Consistent marginals for the spin-(1, ½) XXZ chain

Each cell n ∈ ℤ has spins aₙ and bₙ of lengths 1 and ½ (ħ = 1), and

H = Σₙ [aˣₙbˣₙ + aʸₙbʸₙ + bˣₙaˣₙ₊₁ + bʸₙaʸₙ₊₁ + 0.25 (aᶻₙbᶻₙ + bᶻₙaᶻₙ₊₁)].

Bound the ground-state energy per cell, e, by requiring a cluster's density matrix to look translation invariant.

Gaps and percentages come from the printed, rounded numbers, unless stated otherwise.

On the consecutive sites a₁, b₁, a₂, b₂, a₃ (written a₁…a₃), sharing each term equally among its copies gives

K = (1/2) (aˣ₁bˣ₁ + aʸ₁bʸ₁ + aˣ₂bˣ₂ + aʸ₂bʸ₂ + bˣ₁aˣ₂ + bʸ₁aʸ₂ + bˣ₂aˣ₃ + bʸ₂aʸ₃) + (1/8) (aᶻ₁bᶻ₁ + aᶻ₂bᶻ₂ + bᶻ₁aᶻ₂ + bᶻ₂aᶻ₃),

whose translates add up to H. The lowest sectors of K begin at −1.26573 for total Sᶻ = 0 (26 states), −1.226 for ±1 (22) and −1.088 for ±2 (13). So e ≥ −1.26573 (bounds are verified and rounded outwards). Averaged over translations, the true state has the same reduced density matrix (marginal) on a₁b₁a₂ and a₂b₂a₃, and minimizing ⟨K⟩ under that condition raises the bound to −1.25649. To see what matters, each row below requires one more operator to have the same mean on all its copies in the cluster. Each was picked for its gain and simplicity, from up to 13 tried at that step.

operator | copies' means in the previous optimal density matrix | e ≥ | part of the full gain so far | lost if only this row is dropped (from unrounded values)
aˣₙbˣₙ + aʸₙbʸₙ | −0.632, −0.569 | −1.26025 | 59% | under 0.1%
(aᶻₙ)² | 0.37, 0.47, 0.39 | −1.25737 | 90% | 6%
bˣₙaˣₙ₊₁ + bʸₙaʸₙ₊₁ | −0.589, −0.592 | −1.25723 | 92% | 7%
{bₙ·aₙ, aₙ·aₙ₊₁} (anticommutator) | −1.423, −1.406 | −1.25711 | 93% | 8%
aᶻₙbᶻₙ | −0.129, −0.134 | −1.25682 | 96% | 0.9%
(aᶻₙ)²bˣₙaˣₙ₊₁ + (aᶻₙ)²bʸₙaʸₙ₊₁ | −0.226, −0.223 | −1.25668 | 98% | 3%
bᶻₙaᶻₙ₊₁ | −0.129, −0.132 | −1.25649 | 100% | 2%

The multipliers of these conditions add terms that cancel between translates. Rounded, they give the certificate

K′ = 0.5 (aˣ₁bˣ₁ + aʸ₁bʸ₁) + 0.5 (aˣ₂bˣ₂ + aʸ₂bʸ₂) + 0.8 (bˣ₁aˣ₂ + bʸ₁aʸ₂) + 0.2 (bˣ₂aˣ₃ + bʸ₂aʸ₃) + 0.2 aᶻ₁bᶻ₁ + 0.05 aᶻ₂bᶻ₂ + 0.25 bᶻ₁aᶻ₂ − 0.15 (aᶻ₁)² + 0.2 (aᶻ₂)² − 0.05 (aᶻ₃)² − 0.1 {b₁·a₁, a₁·a₂} + 0.1 {b₂·a₂, a₂·a₃} − 0.2 [(aᶻ₁)²bˣ₁aˣ₂ + (aᶻ₁)²bʸ₁aʸ₂] + 0.2 [(aᶻ₂)²bˣ₂aˣ₃ + (aᶻ₂)²bʸ₂aʸ₃].

The lowest sectors of K′ begin at −1.25709 for total Sᶻ = 0, −1.236 for ±1 and −1.138 for ±2. So e ≥ −1.25709. The last row's −1.25649 uses the multipliers before rounding, in a separate certificate.

Matrix-product states of bond dimension χ give e ≤ −1.206 (χ = 2), −1.217 (χ = 4), −1.218 (χ = 8) and −1.219 (χ = 16 to 32). The best product state found has −1.000, so the correlation energy is about 0.219. The table's three lower bounds impose no condition, equal means for the terms of H, and equal marginals. The gap from the third to −1.219 is given relative to the correlation energy.

best cluster tried of each length | states | no condition | terms of H | marginals | gap | time
a₁b₁a₂ | 18 | −1.289 | −1.289 | −1.289 | 32% | 0.04 s
a₁…b₂ | 36 | −1.330 | −1.289 | −1.289 | 32% | 0.07 s
a₁…a₃ | 108 | −1.26573 | −1.258 | −1.25649 | 17% | 0.1 s
a₁…b₃ | 216 | −1.283 | −1.246 | −1.243 | 11% | 0.2 s
a₁…a₄ | 648 | −1.245 | −1.237 | −1.236 | 7.8% | 1 s

Hence −1.236 ≤ e ≤ −1.219. The lower bound comes from the marginals on a₁…a₄, by a separate certificate that is not printed. On a₁…a₄, operators outside H close 6% of the gap left at −1.237.

uncertified mean | optimum on 5 spins | on 7 | trial state
aˣₙbˣₙ + aʸₙbʸₙ | −0.596 | −0.585 | −0.577
bˣₙaˣₙ₊₁ + bʸₙaʸₙ₊₁ | −0.596 | −0.585 | −0.577
aᶻₙbᶻₙ | −0.130 | −0.130 | −0.130
bᶻₙaᶻₙ₊₁ | −0.130 | −0.130 | −0.130
(aᶻₙ)² | 0.444 | 0.461 | 0.474
{bₙ·aₙ, aₙ·aₙ₊₁} | −1.414 | −1.360 | −1.322
(aᶻₙ)²bˣₙaˣₙ₊₁ + (aᶻₙ)²bʸₙaʸₙ₊₁ | −0.225 | −0.236 | −0.246

The optimum has entropy under 0.01 bits on a₁…a₃ but 1.59 on a₁b₁a₂, a drop that no translation-invariant state can have. On a₁…a₄ the drop is 0.74 bits.

With coefficient g on O = aᶻₙbᶻₙ + bᶻₙaᶻₙ₊₁, equal marginals within a₁…b₃ and freshly optimized trial states with χ ≤ 16 give:

g | e ≥ | e ≤ | product state | gap | ⟨O⟩ at the optimum | in the trial state
0.125 | −1.212 | −1.187 | −1.000 | 13% | −0.246 | −0.246
0.25 | −1.243 | −1.219 | −1.000 | 11% | −0.257 | −0.261
0.375 | −1.276 | −1.252 | −1.000 | 9.5% | −0.267 | −0.276
0.5 | −1.310 | −1.288 | −1.000 | 7.6% | −0.278 | −0.292
0.75 | −1.382 | −1.365 | −1.000 | 4.7% | −0.300 | −0.328